Second-order bounds on the π population of O3 in fumaric acid

Fumaric acid, C₄H₄O₄, has the SMILES OC(=O)/C=C/C(=O)O, whose order numbers its heavy atoms. It is held planar, with these (y, z) in Å and their images under (y, z) → (−y, −z): O1 (−0.95, 2.80), C2 (0.07, 1.91), O3 (1.24, 2.25), C4 (−0.43, 0.51), H on O1 (−0.55, 3.69). The other hydrogens lie on the outer bisectors, with C–H = 1.09 Å. Ĥ is the Coulomb Hamiltonian of 10 π electrons (50 more are frozen) in 8 orbitals: π₁² π₂² π₃² π₄² π₅² of Hartree–Fock (RHF) in cc-pVDZ, and the 3 virtual π combinations closest to the STO-3G space. Its rounded integrals define a finite-basis problem, not the continuum one. Energies are in Eh, with totals counted from E(RHF) = −453.312 Eh. The Fock levels are π₁ −0.644 (23% each on O1 and O8), π₂ −0.636 (26% each on O1 and O8), π₃ −0.500 (24% each on O1 and O8), π₄ −0.492 (26% each on O3 and O7), π₅ −0.414 (39% each on C4 and C5), π₆ 0.122 (23% each on C4 and C5), π₇ 0.268 (32% each on C2 and C6) and π₈ 0.372 (27% each on C4 and C5). Percentages are uncertified weights of orbitals on atoms and, below, of vectors in excitations i → a of the RHF determinant (only the largest are listed).

ψ is the lowest of 600 ¹Ag states (in C₂h), and A is the π population of O3, the number of electrons in its atomic orbital, averaged over its C₂h images. Operators are projected on these states. Atomic orbitals are the valence STO-3G functions, projected on the active orbitals and Löwdin-orthogonalized. Enclose ⟨A⟩ in ψ with a width quadratic in the error of the trial states φ: configuration interaction truncated by excitation rank. A sharp floor under the second level may be used. Bounds are rounded outwards. Widths are taken from the printed bounds; other table entries, intermediate steps and diagnostics use unrounded values.

As exceptions, shares of the width and ratios quoted in the text come from the printed numbers. The bound s on the sine of φ's angle to ψ is rounded up.

The one-electron matrix of A has the rounded eigenvalues 0 (×6), 0.5 (×2). Filling the unrounded ones from either end with 5 pairs gives A₋ = 0 ≤ A ≤ A₊ = 2. The second ¹Ag level (51% π₄ → π₆), rounded down, is β = 0.300. A verified Cholesky factorization of Ĥ − β plus a rank-one term proves that only ψ lies below it (this step needs the whole matrix, and is not timed below). Let E and a be the means in φ, r = (Ĥ − E)φ, σ = ‖r‖ and f = (A − a)φ. By Temple and Eckart, the sine of φ's angle to ψ is at most s = σ/√(σ² + (β − E)²).

For x ⊥ φ, subtracting [Ĥ, |x⟩⟨φ| − |φ⟩⟨x|] from A leaves ⟨A⟩ unchanged since ψ is an eigenstate (the hypervirial theorem). In φ, the mean becomes a′ = a − 2⟨r, x⟩ and the spread ρ = ‖f − Kx‖, where K is Ĥ − E projected off φ. Splitting ψ along and across φ then puts ⟨A⟩ between a′ ∓ 2sρ + s²(A∓ − a′ ∓ 2σ‖x‖), and solving Kx ≈ f removes the term linear in s.

CISDTQ has E = −0.0711 and σ = 0.01138, so s = 0.01138/√(0.01138² + 0.3711²) ≈ 0.0307. It has a = 1.38588, ‖f‖ = 0.3927 and ⟨r, f⟩ = 2.84×10⁻⁵. On f, K has mean 0.50343 and root mean square 0.52213, so the best multiple is x = (0.50343/0.52213²) f = 1.85 f, with ρ = 0.3927×√(1 − (0.50343/0.52213)²) ≈ 0.104. With x minimizing ρ among m vectors f, Kf, …:
m | ms | ρ | ‖x‖ | a′ | 2sρ | lower | upper
0 | – | 0.393 | 0 | 1.38588 | 0.0241 | 1.360 | 1.411
1 | 1 | 0.104 | 0.725 | 1.38577 | 0.00639 | 1.378 | 1.393
2 | 4 | 0.0439 | 0.806 | 1.38549 | 0.00269 | 1.3814 | 1.3888
4 | 6 | 0.0118 | 0.834 | 1.38563 | 0.000726 | 1.3835 | 1.3870
8 | 9 | 0.00141 | 0.838 | 1.38562 | 8.66×10⁻⁵ | 1.3842 | 1.3864
16 | 12 | 1.13×10⁻⁵ | 0.838 | 1.38562 | 6.90×10⁻⁷ | 1.3842 | 1.3863

At m = 8 the bounds are 1.38562 − 8.66×10⁻⁵ − 0.000940×(1.386 + 0.019) and 1.38562 + 8.66×10⁻⁵ + 0.000940×(0.614 + 0.019). The two terms in ρ are then 7.9% of the width, against 95% at m = 0. The last x is 32% π₄ → π₆, 20% π₃ → π₇ and 13% π₅ → π₇, and its largest contributions to a′ − a are −2.8×10⁻⁵ (π₃² π₄² π₅² → π₆² π₇² π₈²), −2.3×10⁻⁵ (π₃² π₄² π₅ → π₆² π₇ π₈²) and −2.2×10⁻⁵ (π₁ π₃ π₄² π₅² → π₆² π₇² π₈²).

Diagonalization gives 1.3856, from which these errors are counted. Each row uses the first m within 15% of its best width, and the last column divides its width by 0.0698, the distance from RHF's 1.4554 to the uncertified true 1.3856 (A₋ or A₊ marks a bound no better than that):
φ | dimension | σ | s | error of a | of the last a′ | width at m = 0 | m used | lower | upper | relative width
RHF | 1 | 0.253 | 0.645 | 0.070 | −0.0077 | 1.8 | 4 | 0.5 | 1.9 | 20
CISD | 72 | 0.0777 | 0.207 | 0.010 | 0.00063 | 0.42 | 8 | 1.320 | 1.419 | 1.4
CISDT | 236 | 0.0760 | 0.203 | 0.0066 | 0.00070 | 0.41 | 8 | 1.323 | 1.418 | 1.4
CISDTQ | 461 | 0.0114 | 0.0307 | 0.00026 | 9.1×10⁻⁶ | 0.051 | 8 | 1.3842 | 1.3864 | 0.032
CISDTQ5 | 572 | 0.0104 | 0.0281 | 0.00012 | 9.1×10⁻⁶ | 0.047 | 8 | 1.3844 | 1.3862 | 0.026

From CISD to CISDTQ5, s falls 7.4-fold, the plain width 8.9-fold and the corrected one 55-fold. The RHF value, 1.45539, is first excluded by CISD, and CISDTQ5 proves that correlation in this space lowers ⟨A⟩ by 0.0691 to 0.0710. Of the uncertified shift, −0.0698, changes of occupation (chiefly π₄ −0.033, π₅ −0.074, π₆ +0.083, π₇ +0.044 and π₈ +0.041) supply −0.0092. The other −0.0606 is off-diagonal, A_pq times the density matrix, with its largest terms from π₄–π₆ (2×0.161×(−0.0395) ≈ −0.013), π₅–π₇ (2×0.116×(−0.0488) ≈ −0.011) and π₃–π₇ (2×0.150×(−0.0263) ≈ −0.0079).

Changing C4–C5 from 1.33 Å (moving its two sides rigidly), with new orbitals, CISDTQ5 gives:
C4–C5 | RHF | range | s | m | ρ | a′ | lower | upper
1.20 Å | 1.458 | [0, 2] | 0.023 | 8 | 0.0010 | 1.3884 | 1.3876 | 1.3888
1.50 Å | 1.452 | [0, 2] | 0.037 | 8 | 0.0019 | 1.3820 | 1.3799 | 1.3831
1.60 Å | 1.451 | [0, 2] | 0.044 | 8 | 0.0023 | 1.3797 | 1.3768 | 1.3811

So ⟨A⟩ falls at each step up to 1.50 Å.